Lehmann's bounds on three ¹A′ levels of BeHeH⁵⁺ (equilateral triangle, R = 1 bohr)

Two electrons move in the continuum around fixed nuclei: Be, He and H form an equilateral triangle of side R, where R = 1. In atomic units Ĥ = h₁ + h₂ + 1/r₁₂, with h = −∇²/2 − 4/r_Be − 2/r_He − 1/r_H. Energies omit the nuclear repulsion, 2/1 + 4/1 + 8/1 = 14. The point group is Cs, with Be at (0.38, 0, 0), He at (−0.57, 0.33, 0) and H at (−0.38, −0.65, 0). In the sector ¹A′ (totally symmetric), the levels are E₀ ≤ E₁ ≤ …, with each multiplet counted once. Enclose the lowest few together.

Energy bounds are rounded outwards (lower ones and ρ down, upper ones up), and certified gaps are rounded up. Heights above E₀ and their percentages come from the printed bounds.

The states of h below −1.14 are counted by the eigenvalues above 1 of its Birman–Schwinger kernel. Expanding that in 1950 Sturmians, with a bound on the rest, shows that eigenvalue number 31 is at most 0.964, so there are only 30: 20×a′ + 10×a″. Gaussian orbitals |i⟩ approximate those, and 6×a′ + 3×a″ more allow for correlation. Bounds on their residuals prove h ≥ Σ eᵢ|i⟩⟨i| − 1.14(1 − P), where P projects on all 39. These are the main ones used below, with their radius about the centre of charge, their mean inverse distance from each kind of centre (which shows where they sit) and their e:

orbital | √⟨r²⟩ | ⟨1/r_Be⟩ | ⟨1/r_He⟩ | ⟨1/r_H⟩ | e
1a′ | 0.548 | 3.93 | 1.07 | 1.04 | −11.083
2a′ | 0.850 | 1.33 | 2.24 | 1.16 | −6.449
3a′ | 1.03 | 1.15 | 1.04 | 1.50 | −4.903
4a′ | 1.5 | 1.14 | 0.67 | 0.67 | −3.813
5a′ | 1.4 | 0.95 | 1.03 | 0.83 | −3.072
6a′ | 1.6 | 0.79 | 0.82 | 0.87 | −2.877
7a′ | 1.9 | 0.69 | 0.78 | 0.59 | −2.663

Without repulsion a configuration has its bare energy, the sum of its e. A state with an electron outside P is only known to lie above −11.083 − 1.14 = −12.223, a ceiling on every bound from these orbitals. Bazley's projection restores part of the repulsion: by Cauchy–Schwarz, 1/r₁₂ is at least the operator that is (Q r₁₂ Q)⁻¹ on a set Q of configurations and 0 elsewhere, so that replacement lowers every level.

Alone in Q, a configuration is lifted by 1/⟨r₁₂⟩, which is less than its true ⟨1/r₁₂⟩, while the others stay at their bare energies. The lowest few are:

sector | configuration | bare | ⟨r₁₂⟩ | bare + 1/⟨r₁₂⟩ | ⟨1/r₁₂⟩
¹A′ | (1a′)² | −11.083 − 11.083 = −22.166 | 0.5599 | −20.38 | 2.45
¹A′ | 1a′ 2a′ | −11.083 − 6.449 = −17.532 | 0.9995 | −16.53 | 1.35
¹A′ | 1a′ 3a′ | −11.083 − 4.903 = −15.986 | 1.052 | −15.04 | 1.22
¹A′ | 1a′ 4a′ | −11.083 − 3.813 = −14.896 | 1.285 | −14.12 | 1.09
¹A′ | 1a′ 5a′ | −11.083 − 3.072 = −14.155 | 1.389 | −13.44 | 0.956
¹A′ | 1a′ 6a′ | −11.083 − 2.877 = −13.960 | 1.703 | −13.37 | 0.789
¹A′ | 1a′ 7a′ | −11.083 − 2.663 = −13.746 | 1.874 | −13.21 | 0.679

That projection supplies a ρ ≤ Eₙ. Take the lowest n Ritz functions ψ of K correlated Gaussians, with upper bounds λ and residuals r = (Ĥ − λ)ψ. If their matrix of (Ĥ − x)(Ĥ − ρ) has k negative eigenvalues, then at least k levels lie between x and ρ, so Eₙ₋ₖ > x. That is Lehmann's bound. Even with half its kinetic energy, h is certified to stay above −21. So with T the electrons' kinetic energy and any s > 0, Ĥ + c ≥ (T + s)/2 for c = 42 + s/2. Dividing the product by Ĥ + c gives a weighted bound, in which (ρ + c)μ takes the place of ‖r‖² when x is near λ, for a certified μ ≥ 2⟨r|(T + s)⁻¹|r⟩. For comparison, "one by one" estimates the gap from applying that to single functions from the top down, each taking as its ρ the better of the result for the level above and Bazley's bound on it.

¹A′ has 26·27/2 (a′⊗a′) + 13·14/2 (a″⊗a″) = 442 configurations. With Q made from the lowest orbitals:

orbitals | size of Q | E₀ ≥ | E₁ ≥ | E₂ ≥ | E₃ ≥
1 | 1 | −20.381 | −17.532 | −15.986 | −14.896
2 | 3 | −20.331 | −16.475 | −15.986 | −14.896
3 | 6 | −20.325 | −16.471 | −15.031 | −14.896
4 | 7 | −20.321 | −16.470 | −15.031 | −14.896
6 | 16 | −20.281 | −16.451 | −15.026 | −14.080
9 | 31 | −20.269 | −16.421 | −15.015 | −14.073
13 | 55 | −20.265 | −16.419 | −14.984 | −14.072
30 | 265 | −20.245 | −16.404 | −14.970 | −14.031
34 | 342 | −20.222 | −16.376 | −14.959 | −14.028
39 | 442 | −20.067 | −16.303 | −14.902 | −13.956

Take n = 3, ρ = −13.956, s = 10 and c = 47. In brackets is each Ritz value's gap to its weighted lower bound, with both rounded outwards:

K | λ₀ | λ₁ | λ₂ | seconds
12 | −19.791 (4.636) | −16.037 (4.826) | −14.610 (5.205) | 0.5
24 | −19.843 (0.345) | −16.175 (3.221) | −14.765 (2.499) | 1.1
48 | −19.865 (0.066) | −16.207 (0.273) | −14.832 (1.097) | 2.6
96 | −19.869 (0.015) | −16.214 (0.058) | −14.847 (0.179) | 7.0
192 | −19.8707 (0.0020) | −16.2161 (0.0082) | −14.849 (0.029) | 22
384 | −19.87085 (0.00028) | −16.2163 (0.0014) | −14.8501 (0.0055) | 90

At K = 384, the certified gaps compare with the estimates from the matrix's diagonal alone:

level | ‖r‖²/(ρ − λ) | unweighted gap | μ(ρ + c)/(ρ − λ) | weighted gap | one by one
E₀ | 2.35/5.91485 ≈ 0.40 | 0.41 | 4.72×10⁻⁵·33.044/5.91485 ≈ 0.00026 | 0.00028 | 0.00040
E₁ | 1.86/2.2603 ≈ 0.82 | 1.8 | 8.57×10⁻⁵·33.044/2.2603 ≈ 0.0013 | 0.0014 | 0.0020
E₂ | 2.81/0.8941 ≈ 3.1 | 2.2 | 0.000146·33.044/0.8941 ≈ 0.0054 | 0.0055 | 0.0054

level | leading configurations (uncertified) | best enclosure | height above E₀
E₀ | (1a′)² 97% | [−19.87113, −19.87085] | —
E₁ | 1a′ 2a′ 96% | [−16.2177, −16.2163] | [3.65315, 3.65483] (±0.023%)
E₂ | 1a′ 3a′ 97% | [−14.8556, −14.8501] | [5.01525, 5.02103] (±0.058%)